A four-state model of the dipole moment μ_y of 4-thiouracil, bounded by hand

4-Thiouracil, C₄H₄N₂OS, is the planar ring NH–C(O)–NH–C(S)–CH–CH, numbered 1 to 6 in that order, with O7 on C2 and S8 on C4. The ring atoms lie on a circle in the yz plane, with z pointing from its centre to N1 and numbers increasing from +z towards +y, and outside bonds are radial. It has N1–C2 = 1.39, C2–N3 = 1.39, N3–C4 = 1.38, C4–C5 = 1.45, C5–C6 = 1.36, C6–N1 = 1.37, C2–O7 = 1.22, C4–S8 = 1.66, N–H = 1.01 and C–H = 1.09 Å. Take the Coulomb Hamiltonian Ĥ of 10 π electrons (56 more are frozen) in 8 orbitals: π₁² π₂² π₃² π₄² π₅² of Hartree–Fock (RHF) in cc-pVDZ, and the 3 virtual π combinations closest to the STO-3G space. A is the dipole moment μ_y, Σqy over all charges q, about the centre of nuclear charge (in D).

Keep only the RHF determinant Φ and the normalized parts π₅² → π₆² of ĤΦ, π₄ → π₇ of AΦ and π₃² → π₇² of ĤΦ. In that order, rounding defines a finite model. With rows separated by semicolons, the energy above Φ's, in 0.01 Eh, is
H = [0, 6, 0, 6; 6, 58, 0, 0; 0, 0, 43, 5; 6, 0, 5, 103],
and A = −3.261 + 0.1B, with
B = [0, 0, 37, 0; 0, 9, 0, 0; 37, 0, −16, 0; 0, 0, 0, 8].
Enclose ⟨B⟩ in the lowest eigenvector ψ of H, whose eigenvalue is E₀. Bounds are rounded outwards.

The bounds on s² and 2sΔ, and the second proof's energy U, are rounded up before they are used. Widths and the percentage come from the printed numbers.

Without its first row and column, H has Gershgorin discs that start at 58, 43 − 5 = 38 and 103 − 5 = 98. By interlacing, its second eigenvalue is at least β = 38. The discs of B give −53 ≤ B ≤ 37. A trial vector with mean energy U and variance σ² is within an angle of ψ whose sine s obeys s² ≤ σ²/(σ² + (β − U)²). If B has mean b and variance Δ² in it, splitting ψ along and across it gives b − 2sΔ − s²(b + 53) ≤ ⟨B⟩ ≤ b + 2sΔ + s²(37 − b).

Φ itself has U = b = 0, σ² = 6² + 6² = 72 and Δ² = 37² = 1369. So s² ≤ 72/(72 + 38²) ≈ 0.0475, 2sΔ ≤ 16.2, and ⟨B⟩ lies in [−19, 18].

First-order perturbation theory gives (1, −6/58, 0/43, −6/103), and 20 times that rounds to v = (20, −2, 0, −1). Then v·v = 405, Hv = (−18, 4, −5, 17) and Bv = (0, −18, 740, −8), so U = −385/405 ≈ −0.950617, σ² = 654/405 − U² ≈ 0.71114, b = 44/405 ≈ 0.109 and Δ² = 547988/405 − b² ≈ 1353. So s² ≤ 0.71114/(0.71114 + 38.951²) ≈ 0.000469, 2sΔ ≤ 1.60, and ⟨B⟩ lies in [−1.6, 1.8].

Correcting each entry but the first by its residual over H_ii − U gives (20, −2 − 2.1/59, 5/44, −1 − 16/104), and 5 times that rounds to v = (100, −10, 1, −6). Then v·v = 10137, Hv = (−96, 20, 13, −13) and Bv = (37, −90, 3684, −48), so U = −9709/10137 ≈ −0.9577784, σ² = 9954/10137 − U² ≈ 0.064608, b = 8572/10137 ≈ 0.846 and Δ² = 13583629/10137 − b² ≈ 1339. So s² ≤ 0.064608/(0.064608 + 38.958²) ≈ 4.26×10⁻⁵, 2sΔ ≤ 0.478, and ⟨B⟩ lies in [0.36, 1.33].

A second proof needs no gap. If H + λB − L is positive, its mean in ψ gives λ⟨B⟩ ≥ L − E₀ ≥ L − U, with U = −0.9577 from the last v. Each L is just under the lowest eigenvalue of H + λB, found numerically, at the best of 12 round λ of each sign. For λ = 0.005 and L = −0.9566 that matrix is [0.9566, 6, 0.185, 6; 6, 59.0016, 0, 0; 0.185, 0, 43.8766, 5; 6, 0, 5, 103.9966]. Eliminating from the last row up, exactly but shown rounded, leaves [0.61043, 6, −0.10347; 6, 59.0016, 0; −0.10347, 0, 43.63621], then [0.61019, 6; 6, 59.0016], and finally 0.61019 − 6²/59.0016 ≈ 4×10⁻⁵. All pivots are positive, so ⟨B⟩ ≥ (−0.9566 + 0.9577)/0.005 = 0.22.

For λ = −0.005 and L = −0.9626 that matrix is [0.9626, 6, −0.185, 6; 6, 58.9176, 0, 0; −0.185, 0, 44.0426, 5; 6, 0, 5, 103.9226]. Eliminating from the last row up, exactly but shown rounded, leaves [0.61619, 6, −0.47368; 6, 58.9176, 0; −0.47368, 0, 43.80204], then [0.61107, 6; 6, 58.9176], and finally 0.61107 − 6²/58.9176 ≈ 4×10⁻⁵. All pivots are positive, so ⟨B⟩ ≤ (−0.9626 + 0.9577)/(−0.005) = 0.98.

The second proof's interval is 1.3 times narrower than the first proof's best. Together they put ⟨B⟩ in [0.36, 0.98], and this model's ⟨A⟩ in [−3.225, −3.163] D. Diagonalization (uncertified) gives E₀ = −0.9588, a second eigenvalue of 42.6 against β = 38, and ⟨B⟩ = 0.600, of whose size the width is 103%. With all ¹A′ states of these orbitals, ⟨A⟩ would be −2.85; the bounds cover neither the truncation nor the rounding.